⁵⁷Cu in the f7/2–p3/2–f5/2–p1/2 shell model with a surface delta force, spin 1/2

⁵⁷Cu is modelled as nine protons outside an inert ⁴⁸Ca core, in the finite basis of the orbits 0f7/2, 1p3/2, 0f5/2 and 1p1/2 at ε = 0, 3.5, 4.7 and 6 MeV. They interact only through the surface delta force −4πA δ(Ω₁₂), with all radial integrals set to 1 and A = 0.5 MeV. Bound E, the lowest of the 790 levels with spin I = 1/2.

Bounds are rounded outwards (lower ones down, upper ones up). Gaps come from the printed numbers, and each set of other percentages is rounded to sum to 100%, counting any unlisted rest.

Some diagonal elements of the interaction V, in MeV:
f7/2–f7/2, J = 0, 2, 4, 6: −2.00, −0.48, −0.23, −0.12
f7/2–p3/2, J = 2…5: −1.03, 0, −0.32, 0
f7/2–f5/2, J = 1…6: 0, −0.11, 0, −0.26, 0, −0.70
p3/2–p3/2, J = 0, 2: −1.00, −0.20
p3/2–f5/2, J = 1…4: 0, −0.17, 0, −0.57
f5/2–f5/2, J = 0, 2, 4: −1.50, −0.34, −0.14
Between J = 0 pairs in f7/2, p3/2, f5/2, p1/2, V ≈ [−2.00, −1.41, −1.73, −1.00; −1.41, −1.00, −1.22, −0.71; −1.73, −1.22, −1.50, −0.87; −1.00, −0.71, −0.87, −0.50].

Average over all determinants of (f7/2)⁸ (p3/2)¹. Pair counts times means of the unrounded V are 28·(−0.2857) for f7/2–f7/2 and 8·(−0.2500) for f7/2–p3/2. With Σε = 3.5, this centroid, taken without regard to spin, is −6.50.

H is the sum over 36 pairs of V + (ε₁ + ε₂)/8, whose lowest eigenvalues are at least −4.390 (J = 0), −2.637 (J = 2), −1.338 (J = 4) and −0.400 (J = 6). So E ≥ 36·(−4.390) ≥ −158.04. By Sasaki's bound one pair state holds at most (9 − 1)/2 = 4 pairs, so filling the multiplets gives E ≥ 4·(−4.390) + 20·(−2.637) + 12·(−1.338) ≥ −86.36.

Minimizing ⟨H⟩ over two-body density matrices that obey necessary conditions gives a lower bound. Coupled to good angular momentum, the matrix has 94 entries, with ⟨I²⟩ = 3/4. D, Q and G require ⟨O†O⟩ ≥ 0 for O = aa, a†a† and a†a, and T1 and T2 require ⟨O†O + OO†⟩ ≥ 0 for a†a†a† and a†a†a, in blocks labelled by the rank of O. Where a row's optimum clearly violates a block not yet imposed, one is named.
conditions | blocks, largest size | E ≥ | gap | violated eigenvalue | time
D | 7, 8 | −90.22 | 1690% | G(1): −3.4 | 30 ms
DQ | 14, 8 | −90.22 | 1690% | G(1): −3.4 | 50 ms
DG | 15, 13 | −10.18 | 90% | Q(0): −0.24 | 90 ms
DQG | 22, 13 | −9.73 | 81% | T2(5/2): −0.047 | 0.1 s
+T1 | 31, 28 | −9.48 | 76% | T2(9/2): −0.019 | 0.2 s
+T2 | 41, 89 | −9.21 | 70% | – | 2 s
From above, diagonalization (15,666 states, 6 s) gives −5.70. So −9.21 ≤ E ≤ −5.70 MeV, with the lower bound from the +T2 row, whose own certificate isn't printed. Gaps to that upper bound are shares of 5.00 MeV, the depth of V's lowest eigenvalue.

In the trial state, the DQG certificate's squares make up its gap of 4.03 MeV (G 80%, D 16%, Q 4%). Of its 8 G blocks, these matter most. Listed, from unrounded values, are the lowest eigenvalue at the DQ optimum, the MeV lost if the block is dropped, its squares' value in the trial state, and the main transitions in its leading square.
block | eigenvalue | loss | value | transitions
(1) | −3.38 | 6.6 | 0.69 | 59% f7/2→f7/2, 14% f5/2→f7/2, 7% f5/2→f5/2
(3) | −2.62 | 2.4 | 1.33 | 54% f7/2→f7/2, 24% p3/2→f7/2, 6% p1/2→f7/2
(2) | −2.60 | 0.43 | 0.95 | 31% f5/2→f7/2, 30% p3/2→f7/2, 11% p1/2→p3/2
(4) | −1.85 | 0.28 | 0.18 | 37% f5/2→f7/2, 31% p1/2→f7/2, 18% f5/2→p3/2
(5) | −1.79 | 0.034 | 0.06 | 67% f7/2→f7/2, 22% p3/2→f7/2, 6% f5/2→f5/2

The orbits' occupations (uncertified), and the number of pairs in the fullest J = 0 state:
optimum | f7/2 | p3/2 | f5/2 | p1/2 | pairs
DQ | 3.77 | 1.50 | 3.00 | 0.73 | 20.69
DQG | 7.47 | 0.98 | 0.46 | 0.09 | 1.33
+T1 | 7.38 | 0.98 | 0.54 | 0.10 | 1.48
+T2 | 7.44 | 0.94 | 0.53 | 0.09 | 1.45
diagonalization | 7.50 | 0.31 | 0.28 | 0.90 | 1.16

With ⟨H⟩ ≤ −5.7 added, the last rung proves that the lowest state has, on average, 5.45 to 7.96 nucleons in f7/2, 0.00 to 2.71 in p3/2, 0.00 to 2.30 in f5/2 and 0.00 to 1.20 in p1/2.